A Jastrow factor for the transverse-field Ising model on a tree of eight sites

Each site has a spin ½ with Pauli matrices X, Y, Z, and a string is a product of these. Enclose the lowest eigenvalue E₀ of
  (a) H = −2Z₁Z₂ − Z₂Z₃ − 4Z₃Z₄ − 4Z₃Z₅ − 4Z₅Z₆ − Z₅Z₇ − 2Z₇Z₈ − 4X₁ − 5X₂ − 5X₃ − 4X₄ − 5X₅ − 4X₆ − 5X₇ − 4X₈
  (b) H = 3Z₁Z₂ + 3Z₂Z₃ + 2Z₃Z₄ + Z₃Z₅ + 2Z₅Z₆ + 3Z₅Z₇ + 3Z₇Z₈ − 3X₁ − 3X₂ − 3X₃ − X₄ − 3X₅ − X₆ − 3X₇ − 3X₈

Bounds are rounded outwards (lower ones down, upper ones up). Percentages come from the rounded numbers as printed.

(a) Call a bond broken if its ZZ term is positive, and let ψ be the product of a factor x for each broken bond. No off-diagonal element of H is positive, so the least value of Hψ/ψ is a lower bound (Barta). Flipping a spin multiplies ψ by x for each of its bonds that breaks, and by 1/x for each that heals. Divide the size of each ZZ coupling into shares for its first and second site. Then Hψ/ψ is a sum over sites of a field term, the coefficient of X times those factors, and a bond term, the shares of the broken bonds minus those of the others. Each site can be minimized separately. Take
bond | x | shares of its two sites
1–2 | 4/5 | 1, 1
2–3 | 7/8 | 3/4, 1/4
3–4 | 2/3 | 2, 2
3–5 | 4/5 | 2, 2
5–6 | 2/3 | 2, 2
5–7 | 7/8 | 1/4, 3/4
7–8 | 4/5 | 1, 1
Each line names a site's bonds, and gives its field term plus its bond term for every pattern, in binary order with 1 for broken (00, 01, 10, 11 for two bonds):
  sites 1 (1–2) and 8 (7–8), x = (4/5), shares (1): −16/5 − 1, −5 + 1; least −21/5
  site 2 (1–2, 2–3), x = (4/5, 7/8), shares (1, 3/4): −7/2 − 7/4, −32/7 − 1/4, −175/32 + 1/4, −50/7 + 7/4; least −151/28
  site 3 (2–3, 3–4, 3–5), x = (7/8, 2/3, 4/5), shares (1/4, 2, 2): −7/3 − 17/4, −175/48 − 1/4, −21/4 − 1/4, −525/64 + 15/4, −64/21 − 15/4, −100/21 + 1/4, −48/7 + 1/4, −75/7 + 17/4; least −571/84
  sites 4 (3–4) and 6 (5–6), x = (2/3), shares (2): −8/3 − 2, −6 + 2; least −14/3
  site 5 (3–5, 5–6, 5–7), x = (4/5, 2/3, 7/8), shares (2, 2, 1/4): −7/3 − 17/4, −64/21 − 15/4, −21/4 − 1/4, −48/7 + 1/4, −175/48 − 1/4, −100/21 + 1/4, −525/64 + 15/4, −75/7 + 17/4; least −571/84
  site 7 (5–7, 7–8), x = (7/8, 4/5), shares (3/4, 1): −7/2 − 7/4, −175/32 + 1/4, −32/7 − 1/4, −50/7 + 7/4; least −151/28
So E₀ ≥ −21/5 − 151/28 − 571/84 − 14/3 − 571/84 − 14/3 − 151/28 − 21/5 = −1474/35 ≥ −42.1143.

For an upper bound, start from the state with X₁ = X₂ = X₃ = X₄ = X₅ = X₆ = X₇ = X₈ = 1. With c = cos θ and s = sin θ, U = exp(iθG/2) has U†PU = cP + i·sPG if P anticommutes with G. Apply U in turn for
  G = Y₅Z₆, c₁ = 12/13, s₁ = 5/13
  G = Y₃Z₄, c₂ = 12/13, s₂ = 5/13
  G = Y₃Z₅, c₃ = 12/13, s₃ = 5/13
Only products of the fixed strings have nonzero means in the starting state, so ⟨Z₁Z₂⟩ = ⟨Z₂Z₃⟩ = ⟨Z₅Z₇⟩ = ⟨Z₇Z₈⟩ = 0, ⟨Z₃Z₄⟩ = s₂c₃ = 60/169, ⟨Z₃Z₅⟩ = c₂s₃ = 60/169, ⟨Z₅Z₆⟩ = s₁ = 5/13, ⟨X₁⟩ = ⟨X₂⟩ = ⟨X₇⟩ = ⟨X₈⟩ = 1, ⟨X₃⟩ = c₂c₃ = 144/169, ⟨X₄⟩ = c₂ = 12/13, ⟨X₅⟩ = c₁c₃ = 144/169, ⟨X₆⟩ = c₁ = 12/13. This gives ⟨H⟩ = −4·(60/169) − 4·(60/169) − 4·(5/13) − 4 − 5 − 5·(144/169) − 4·(12/13) − 5·(144/169) − 4·(12/13) − 5 − 4 = −6470/169 ≤ −38.2840.

Hence −42.1143 ≤ E₀ ≤ −38.2840, a gap of 10% of the trial energy's depth below the spectrum's mean (at 0). Numerically (uncertified) E₀ ≈ −39.1805, so the lower bound has 77% of the slack.

(b) Take
bond | x | shares of its two sites
1–2 | 3/5 | 7/4, 5/4
2–3 | 3/4 | 3/2, 3/2
3–4 | 3/5 | 5/4, 3/4
3–5 | 7/8 | 1/2, 1/2
5–6 | 3/5 | 5/4, 3/4
5–7 | 3/4 | 3/2, 3/2
7–8 | 3/5 | 5/4, 7/4
The site terms are
  sites 1 (1–2) and 8 (7–8), x = (3/5), shares (7/4): −9/5 − 7/4, −5 + 7/4; least −71/20
  site 2 (1–2, 2–3), x = (3/5, 3/4), shares (5/4, 3/2): −27/20 − 11/4, −12/5 + 1/4, −15/4 − 1/4, −20/3 + 11/4; least −41/10
  site 3 (2–3, 3–4, 3–5), x = (3/4, 3/5, 7/8), shares (3/2, 5/4, 1/2): −189/160 − 13/4, −54/35 − 9/4, −105/32 − 3/4, −30/7 + 1/4, −21/10 − 1/4, −96/35 + 3/4, −35/6 + 9/4, −160/21 + 13/4; least −709/160
  sites 4 (3–4) and 6 (5–6), x = (3/5), shares (3/4): −3/5 − 3/4, −5/3 + 3/4; least −27/20
  site 5 (3–5, 5–6, 5–7), x = (7/8, 3/5, 3/4), shares (1/2, 5/4, 3/2): −189/160 − 13/4, −21/10 − 1/4, −105/32 − 3/4, −35/6 + 9/4, −54/35 − 9/4, −96/35 + 3/4, −30/7 + 1/4, −160/21 + 13/4; least −709/160
  site 7 (5–7, 7–8), x = (3/4, 3/5), shares (3/2, 5/4): −27/20 − 11/4, −15/4 − 1/4, −12/5 + 1/4, −20/3 + 11/4; least −41/10
So E₀ ≥ −71/20 − 41/10 − 709/160 − 27/20 − 709/160 − 27/20 − 41/10 − 71/20 = −26.8625.

For an upper bound, take these blocks side by side (unnormalized, with Z = 1 on ↑):
  2|↑↑↑⟩ + |↑↑↓⟩ + 7|↑↓↑⟩ + 2|↑↓↓⟩ + 2|↓↑↑⟩ + 2|↓↑↓⟩ + 3|↓↓↑⟩ + |↓↓↓⟩ on sites 1, 2 and 3, with ⟨X₁⟩ = 29/38, ⟨X₂⟩ = 12/19, ⟨X₃⟩ = 23/38, ⟨Z₃⟩ = 14/19, ⟨Z₁Z₂⟩ = −23/38, ⟨Z₂Z₃⟩ = −25/38
  |↑⟩ + 3|↓⟩ on site 4, with ⟨X₄⟩ = 3/5, ⟨Z₄⟩ = −4/5
  |↑↑↑⟩ + 2|↑↑↓⟩ + 2|↑↓↑⟩ + |↑↓↓⟩ + 3|↓↑↑⟩ + 7|↓↑↓⟩ + 2|↓↓↑⟩ + 2|↓↓↓⟩ on sites 5, 7 and 8, with ⟨X₅⟩ = 23/38, ⟨Z₅⟩ = −14/19, ⟨X₇⟩ = 12/19, ⟨X₈⟩ = 29/38, ⟨Z₅Z₇⟩ = −25/38, ⟨Z₇Z₈⟩ = −23/38
  3|↑⟩ + |↓⟩ on site 6, with ⟨X₆⟩ = 3/5, ⟨Z₆⟩ = 4/5
A term's mean is the product of its parts' means in the blocks. This gives ⟨H⟩ = 3·(−23/38) + 3·(−25/38) + 2·(14/19)·(−4/5) + (14/19)·(−14/19) + 2·(−14/19)·(4/5) + 3·(−25/38) + 3·(−23/38) − 3·(29/38) − 3·(12/19) − 3·(23/38) − 3/5 − 3·(23/38) − 3/5 − 3·(12/19) − 3·(29/38) ≤ −23.6797.

Hence −26.8625 ≤ E₀ ≤ −23.6797, a gap of 13% of the trial energy's depth below the spectrum's mean (at 0). Numerically E₀ ≈ −24.3221, so the lower bound has 80% of the slack.